Closed-form bounds for a 14-site piece of the square lattice in the Hubbard model

The sites, with one orbital each, lie on a square grid:

 1   2   3       4
 5       6   7   8
 9  10  11  12
13  14

The 16 nearest-neighbour bonds are 1–2–3, 6–7–8, 9–10–11–12, 13–14, 1–5, 3–6, 4–8, 5–9, 6–11, 7–12, 9–13 and 10–14. The Hamiltonian is H = −t Σ hᵢⱼ + U Σ nᵢ↑nᵢ↓, where hᵢⱼ = Σσ (c†ᵢσ cⱼσ + h.c.) hops along a bond. Here t = 1 and U = 4, so energies are in units of t.

We bracket E₀, the lowest energy of this finite lattice model with 14 electrons, from the bond graph and its spectrum. Working figures are rounded, while bounds come from interval arithmetic.

Bounds are rounded outwards (lower ones down, upper ones up), and working figures to the nearest. Gaps and percentages come from the printed bounds, and a percentage after “at least” is rounded down.

The graph is bipartite, with the seven sites 1, 3, 4, 7, 9, 11 and 14 on one sublattice and seven on the other, so by Lieb's theorem the ground state has spin 0. Its adjacency matrix A has no zero eigenvalues, and the eigenvalues are ±x, where y = x² solves y⁷ − 16y⁶ + 93y⁵ − 244y⁴ + 293y³ − 145y² + 23y − 1 = 0. So x = 2.5167, 2.0965, 1.6570, 1.2546, 0.8464, 0.4046 and 0.2662. Dropping the repulsion gives E₀ ≥ −2Σx ≥ −18.085.

At half filling the repulsion equals 2Σ(nᵢ − 1)². Give each site all of its repulsion and half of each hop. Its d neighbours act as one orbital with hopping √d/2, so that star's lowest energy is 1 − √(1 + d). With one of degree 1, eight of degree 2 and five of degree 3, E₀ ≥ −0.4143 − 8×0.7321 − 5×1.0000 = −11.2711.

Langer and Mattis's bound splits H − 14 by spin, into two copies of Tσ + Σsᵢ(nᵢσ − ½), where Tσ is one spin's hopping and sᵢ = 2nᵢ,−σ − 1 = ±1 is conserved. With s the diagonal matrix of those signs, each is at least −½tr√(A² + 1 − (As + sA)). Changing sign on one sublattice reverses only the last term, so by concavity it can be dropped:
E₀ ≥ 14 − tr√(A² + 1) ≈ 14 − 2(2.7081 + 2.3228 + 1.9354 + 1.6044 + 1.3101 + 1.0787 + 1.0348) = −9.9886, and the certified bound is E₀ ≥ −9.989.

For upper bounds, let the two spins fill the negative levels of −A with opposite staggered potentials ±Δ. At Δ = 1.5, with ω = √(x² + Δ²), each eigenvalue ±x contributes −x²/ω to the hopping energy and Δ/ω to the total staggered moment.

x | eigenvalues | ω | x²/ω | Δ/ω
2.5167 | 2 | 2.930 | 2.162 | 0.512
2.0965 | 2 | 2.578 | 1.705 | 0.582
1.6570 | 2 | 2.235 | 1.228 | 0.671
1.2546 | 2 | 1.956 | 0.805 | 0.767
0.8464 | 2 | 1.722 | 0.416 | 0.871
0.4046 | 2 | 1.554 | 0.105 | 0.965
0.2662 | 2 | 1.523 | 0.047 | 0.985

The hopping energy is −12.936, and the moment per site is m = 0.7647. Each site's double occupancy is (1 − mᵢ²)/4, and uneven moments only lower the total, so this spin-density wave's repulsion is at most 14(1 − m²) ≈ 5.813, and E₀ ≤ −7.123. A self-consistent unrestricted determinant reaches −7.147, with |n↑ − n↓| = 0.87 (4), 0.82 (12), 0.81 (13, 14), 0.77 (1, 2, 3, 5, 8), 0.73 (10) and 0.72 (6, 7, 9, 11) on the sites in brackets.

The free determinant Φ can also be mixed with Σ(nᵢ↑ − ½)(nᵢ↓ − ½)Φ. Φ's bond orders pᵢⱼ = (sign A)ᵢⱼ are 0.727 (1–2), 0.548 (1–5), 0.545 (2–3), 0.730 (3–6), 0.872 (4–8), 0.723 (5–9), 0.386 (6–7), 0.337 (6–11), 0.467 (7–8), 0.643 (7–12), 0.316 (9–10), 0.434 (9–13), 0.708 (10–11), 0.435 (10–14), 0.460 (11–12) and 0.711 (13–14). Before rounding, they have Σp⁴ = 2.6260 over all pairs and Σp³ = 3.6112 over bonds. By Wick's theorem the new state has norm² v = (14 + 2×2.6260)/16 = 1.2033, and lies (18.0840 + 2×3.6112)/(4v) = 5.2577 above Φ. This two-state mixture has about −4.0840 + 2.62885 − √(2.62885² + 16v), and gives E₀ ≤ −6.570.

A product of singlets puts the two-electron ground state on 1–5, 2–3, 4–8, 6–11, 7–12, 9–13 and 10–14 (2 − √8 = −0.8284 each). The other nine bonds average to zero, so E₀ ≤ −5.798.

With the unrestricted determinant, −9.989 ≤ E₀ ≤ −7.147, a gap of 40% of that state's binding energy from separate sites. A matrix-product state of bond dimension 200 reaches −8.474, so at least 46% of that gap is on the upper side. Redoing the closed-form constructions at other U, with Δ retuned (to 0, the free determinant, for U ≤ 1), gives:

U | E₀ ≥ | ≤ spin-density wave | ≤ two-state mixture | ≤ product of singlets | gap to the best of these
0.5 | −16.482 | −16.334 | −16.390 | −12.358 | 0.56%
1 | −15.138 | −14.584 | −14.803 | −10.930 | 2.3%
2 | −12.991 | −11.259 | −11.879 | −8.652 | 9.4%
8 | −6.601 | −3.875 | 3.385 | −3.304 | 70%
16 | −3.764 | −1.983 | 22.799 | −1.723 | 90%